Contact forces on a line: energy bounds for AAABC with masses 2 : 1 : 2

Particles on a continuous line, at zero total momentum, have H = Σpᵢ²/2mᵢ − Σgᵢⱼ δ(xᵢ − xⱼ), with ħ = 1, masses m_A = 2, m_B = 1 and m_C = 2, and couplings g_AA = 0, g_AB = 1, g_AC = 1 and g_BC = 2. Like particles are bosons. Bound the bottom E of the spectrum of AAABC, and test its stability.

Bounds given as decimals are rounded outwards (lower ones down, upper ones up), and decimal values of ε down. Percentages come from the printed numbers.

Pairs. If the kinetic energy is shared out as Σaᵢⱼpᵢⱼ², with pᵢⱼ conjugate to xᵢ − xⱼ, each attractive pair contributes at least −g²/4a. With μ the reduced mass, the naive a = 1/(8μ) drops the pairs' overall motion, and Hall and Post's a = (mᵢ + mⱼ)/(2μΣm) does not. Their optimized version also mixes spectators' momenta into each pᵢⱼ (particles are numbered alphabetically). Percentages are gaps to the best upper bound, relative to its size.
The attractive pairs AB, AC and BC get a = (3/16, 1/8, 3/16) and E ≥ 3 × (−4/3) + 3 × (−2) − 16/3 = −46/3 (157%), or a = (1/4, 2/9, 1/4) and E ≥ 3 × (−1) + 3 × (−9/8) − 4 = −83/8 (74%). With p₁₄ = (p₁ − p₄)/2 − (3/34)(p₂ + p₃) − (13/170)p₅, p₁₅ = (p₁ − p₅)/2 − (3/14)(p₂ + p₃) − (1/5)p₄ and p₄₅ = (p₄ − p₅)/2 − (5/38)(p₁ + p₂ + p₃), the shares can be a = (0.30445, 0.28321, 0.50969), rounded down, and E ≥ −7.074 (18%).

Orderings. Cut space into the orderings of the particles, and split each contact's g into shares y and y′ for the two orderings that meet there. In one ordering, give the particles numbers u that step up by y from left to right. Completing the squares |∂ᵢΨ + 2mᵢuᵢΨ|², with Σmu shifted to 0, absorbs those shares and leaves the energy ε = −2[Σmu² − (Σmu)²/Σm], so E ≥ min ε. One choice is y = g/2. Another is Barta's, 2mᵢuᵢ = −∂ᵢ ln ψ for ψ = exp(−Σκᵢⱼ|xᵢ − xⱼ|) with κ = μg, and then ε is ψ's local energy. Mirror images are counted together.
Here κ = 0 (AA), 2/3 (AB), 1 (AC) and 4/3 (BC).
ordering | ε for y = g/2 | 2mu from ψ | its ε
AAABC | −61/9 | −5/3, −5/3, −5/3, 2/3, 13/3 | −7
AAACB | −37/9 | −5/3, −5/3, −5/3, 5/3, 10/3 | −25/3
AABAC | −61/9 | −5/3, −5/3, −2/3, −1/3, 13/3 | −19/3
AABCA | −13 | −5/3, −5/3, −2/3, 7/3, 5/3 | −11/3
AACAB | −5 | −5/3, −5/3, −1/3, 1/3, 10/3 | −7
AACBA | −109/9 | −5/3, −5/3, −1/3, 2, 5/3 | −37/9
ABAAC | −5 | −5/3, −2, −1/3, −1/3, 13/3 | −67/9
ABACA | −85/9 | −5/3, −2, −1/3, 7/3, 5/3 | −43/9
ACAAB | −37/9 | −5/3, −7/3, 1/3, 1/3, 10/3 | −23/3
BAAAC | −13/9 | −10/3, −1/3, −1/3, −1/3, 13/3 | −31/3
Halving is limited by AABCA, where u = (0, 0, 1/2, 3/2, 2) and E ≥ −2[51/4 − (15/2)²/9] = −13 (118%). Barta's choice is limited by BAAAC, and gives E ≥ −31/3 (73%).

Best shares. Maximizing min ε, with y + y′ ≥ g at each contact, is a convex problem, whose solution is rounded here. The last column compares its multipliers with the orderings' probabilities in the best one-term trial state, each rounded so that they add up to 1.
ordering | y | ε | probability
AAABC | 0, 0, 0.55, 0.87 | −6.117 | 0.079 / 0.069
AAACB | 0, 0, 0.67, 1.13 | −6.085 | 0.114 / 0.095
AABAC | 0, 0.16, 0.45, 0.87 | −6.116 | 0.080 / 0.076
AABCA | 0, 0.18, 0.96, 0.13 | −6.160 | 0.112 / 0.141
AACAB | 0, 0.37, 0.33, 1.2 | −6.101 | 0.122 / 0.111
AACBA | 0, 0.41, 1.04, −0.2 | −6.072 | 0.123 / 0.151
ABAAC | −0.21, 0.84, 0, 0.89 | −6.145 | 0.078 / 0.072
ABACA | −0.21, 0.82, 0.59, 0.11 | −6.121 | 0.112 / 0.134
ACAAB | 0.1, 0.63, 0, 1.21 | −6.141 | 0.108 / 0.098
BAAAC | 1.21, 0, 0, 0.9 | −6.091 | 0.072 / 0.053
So E ≥ −6.160, and with six decimals in y, E ≥ −6.114 (2.4%, 0.1 s).

Upper bounds. The state exp(−Σ c × gap between neighbours) is continuous if each rate c depends only on the two groups that the gap separates, and an ordering then has weight Π1/c, as does its mirror image.
Barta's ψ has c = 5/3 (A|AABC), 10/3 (B|AAAC), 13/3 (C|AAAB), 10/3 (AA|ABC), 11/3 (AB|AAC), 4 (AC|AAB) and 5 (BC|AAA), and the weighted mean of its ε gives E ≤ −5.720. Rates (2.2, 3, 4.1, 3.8, 4, 4.3, 4.7) give −5.937, and a sum of six such terms gives −5.973 (2.1 s).

Result. The same method bounds the fragments, whose energies are the break-up thresholds. For the whole cluster, −6.114 ≤ E ≤ −5.973. The thresholds obey E(AABC) ≥ −4.389, E(ABC) + E(AA) ≥ −2.782, E(AAAC) ≥ −1.688 and E(AAC) + E(AB) ≥ −1.406, and the rest are no lower than the last, so AAABC is stable by at least 1.5.